Beyond T2 with three-electron density matrices: acetaldehyde oxide (CH₃CHOO) with O1–O2 at 1.6 Å, (8e, 7o)

The model geometry is Cs, with these bond lengths in Å: C1–C2 1.47; C2–O1 1.26; O1–O2 1.32; C1–H1, C1–H2 1.10; C1–H3 1.09; C2–H4 1.09. Angles: O1–C2–C1 120°, O2–O1–C2 118°, H4–C2–C1 126°, H3–C1–C2 112°, H1–C1–C2 109°. Dihedrals: H1–C1–C2–O1 57°, O2–O1–C2–C1 0°, O1–C2–C1–H3 180°, H4–C2–C1–H3 0°. From there O1–O2 is set to 1.6 Å, the pieces moving rigidly. H is the Coulomb Hamiltonian of 8 electrons in the 7 natural orbitals of a ¹A′ CASSCF/6-31G solution, with 12 inner orbitals (11 a′, 1 a″) kept full. This finite model is defined by its integrals in double precision, and its lower bounds say nothing about the continuum.

Orbitals (Cs labels; main atomic weights):
1 (a″): O2 2p
2 (a′): σ(C1–H3); C1 2p 47%, H3 1s 42%
3 (a′): σ(O1–O2); O1 2p 60%, O2 2p 27%
4 (a″): π(C2–O1); O1 2p 63%, C2 2p 34%
5 (a″): π*(C2–O1); C2 2p 60%, O1 2p 30%
6 (a′): σ*(O1–O2); O2 2p 68%, O1 2p 20%
7 (a′): σ*(C1–H3); H3 1s 54%, C1 2p 31%

The determinant Φ with occupations |2222000⟩ lies at −227.5158 hartree. E is H's lowest singlet eigenvalue, in millihartree (mEh) from there, and −E will be called the correlation energy. How much of the gap that the two-electron conditions leave do the four three-electron conditions close, and which of them matter?

Energy bounds are rounded outwards (lower ones down, upper ones up). The gaps and percentages that follow come from the printed numbers.

⟨H⟩ is linear in the one- and two-electron density matrices (the moments), so its minimum under conditions that every state obeys is a lower bound, here certified in interval arithmetic. The minimizing moments are called the optimum. With annihilators a, occupations n = a†a and their total N, ⟨B†B⟩ ≥ 0 for any linear combination B of monomials aa (D), a†a† (Q) or a†a (G). For aaa (T1) or a†aa (T2), the three-electron terms cancel in ⟨B†B + BB†⟩ ≥ 0. The moments are spin-invariant, and obey the sum rules ⟨X(N − 8)⟩ = ⟨XS_z⟩ = 0 for X = 1 or a†a.

Full CI (254 ¹A′ functions) gives a state Ψ with the leading weights |2222000⟩ 0.911, |2220200⟩ 0.039, |2202020⟩ 0.020, |1212110⟩ 0.0093, |2022002⟩ 0.0080, |2211110⟩ 0.0063. Ψ proves E ≤ −109.4058 and is numerically exact, so a lower bound's gap to that is its own slack. With two-electron moments alone:
conditions | E ≥ | gap | gap over −E | seconds
DQG | −117.03 | 7.6242 | 7.0% | 0.3
DQG+T1 | −112.83 | 3.4242 | 3.1% | 0.8
DQG+T1+T2 | −109.951 | 0.5452 | 0.50% | 4.3

T1 and T2 each ask only that a sum of two squares be positive. With three-electron moments as further unknowns, each square can be held positive alone: ⟨B†B⟩ ≥ 0 for B of type aaa (D3) and a†a†a† (Q3), which add up to T1, and a†aa (E3) and a†a†a (F3), which add up to T2. The sum rules, now also with X = a†a†aa, tie the 56 electron triples to the 28 pairs. The unknowns grow from 353 to 3,871, and the new conditions are matrices of these sizes, by spatial symmetry.
operators | a′ | a″
D3, Q3, spin 1/2 | 56 | 56
D3, Q3, spin 3/2 | 16 | 19
E3, F3, spin 1/2 | 172 | 171
E3, F3, spin 3/2 | 72 | 75

Each line below adds some of them to DQG+T1+T2. An eigenvalue is the least value of a condition's mean square over B with coefficients of norm 1, and the last column has those below −10⁻⁵ of the conditions left out, at the optimum found. That optimum is uncertified. Its three-electron moments do not enter ⟨H⟩ and need not be unique, so one violated inequality can sometimes be mended at no cost, even where the whole condition cannot.
added | E ≥ | gap over −E | share of the DQG+T1+T2 gap closed | seconds | eigenvalues
D3 and Q3 | −109.948 | 0.50% | 0.6% | 63 | E3 −0.0036, F3 −0.0038
E3 | −109.4583 | 0.048% | 90% | 79 | Q3 −0.00079, F3 −0.0011
F3 | −109.4065 | 0.00064% | 99.9% | 86 | D3 −0.00028, E3 −0.00031
E3 and F3 | −109.4062 | 0.00037% | 99.9% | 100 | –
all four | −109.4062 | 0.00037% | 99.9% | 106 | –

With D3 and Q3, the optimum violates F3, for example on orbitals 1 [O2 2p], 3 [σ(O1–O2)], 4 [π(C2–O1)], 6 [σ*(O1–O2)] and 7 [σ*(C1–H3)]. Take B₁ = a†₄↓a†₆↑a₇↓ and B₂ = a†₁↑a†₃↑a₇↑.
rounded mean of | Ψ | optimum
B₁†B₁ = (1−n₄↓)(1−n₆↑)n₇↓ = n₇↓ − n₄↓n₇↓ − n₆↑n₇↓ + n₄↓n₆↑n₇↓ | 0.0004 | 0.0004
B₂†B₂ = (1−n₁↑)(1−n₃↑)n₇↑ | 0.0000 | 0.0000
B₁†B₂ = a†₇↓a₆↑a₄↓a†₁↑a†₃↑a₇↑ = a†₁↑a†₃↑a†₇↓a₇↑a₆↑a₄↓ | 0.0000 | −0.0007
In the last column B₂ has a mean square of about zero, which by Cauchy–Schwarz leaves no room for such a cross term. For B = B₁ + B₂, ⟨B†B⟩ = 0.0004 + 0.0000 − 2×0.0007 = −0.0010, against 0.0004 in Ψ. T2 lets this pass, because the optimum's ⟨BB†⟩ is about 0.98, which makes up for it. Imposing this 2×2 block alone gains next to nothing.

With E3, the optimum violates F3, for example on orbitals 1 [O2 2p], 2 [σ(C1–H3)] and 4 [π(C2–O1)]. Take B₁ = a†₁↑a†₄↑a₂↓ and B₂ = a†₁↑a†₂↑a₄↓.
rounded mean of | Ψ | optimum
B₁†B₁ = (1−n₁↑)n₂↓(1−n₄↑) = n₂↓ − n₁↑n₂↓ − n₂↓n₄↑ + n₁↑n₂↓n₄↑ | 0.00008 | 0.00008
B₂†B₂ = (1−n₁↑)(1−n₂↑)n₄↓ | 0.00006 | 0.00005
B₁†B₂ = −(1−n₁↑)a†₂↑a†₂↓a₄↓a₄↑ | 0.00000 | 0.00039
In the last column the cross term's size exceeds the Cauchy–Schwarz limit √(0.00008×0.00005) = 0.00006. For B = B₁ − B₂, ⟨B†B⟩ = 0.00008 + 0.00005 − 2×0.00039 = −0.00065, against 0.00014 in Ψ. T2 lets this pass, because the optimum's ⟨BB†⟩ is about 0.053, which makes up for it. Imposing this 2×2 block alone gains next to nothing.

The optima can be compared with Ψ. In this selection, n with no arrow counts both spins, and S is an orbital's spin.
rounded mean of | Ψ | all four | DQG+T1+T2 | DQG
n₁ | 1.986 | 1.986 | 1.984 | 1.965
n₂ | 1.982 | 1.982 | 1.982 | 1.982
n₃ | 1.939 | 1.939 | 1.938 | 1.924
n₄ | 1.910 | 1.910 | 1.909 | 1.903
n₅ | 0.102 | 0.102 | 0.105 | 0.125
n₆ | 0.063 | 0.063 | 0.065 | 0.084
n₇ | 0.018 | 0.018 | 0.018 | 0.018
a†₅↑a†₅↓a₄↓a₄↑ | −0.196 | −0.196 | −0.196 | −0.203
a†₆↑a†₆↓a₃↓a₃↑ | −0.144 | −0.144 | −0.144 | −0.157
a†₇↑a†₇↓a₂↓a₂↑ | −0.093 | −0.093 | −0.093 | −0.093
S₃·S₆ | −0.011 | −0.011 | −0.011 | −0.014
S₁·S₅ | −0.007 | −0.007 | −0.008 | −0.018

So −109.4062 ≤ E ≤ −109.4058. The three-electron conditions close the gap to 0.0004 mEh, for 25 times the run time.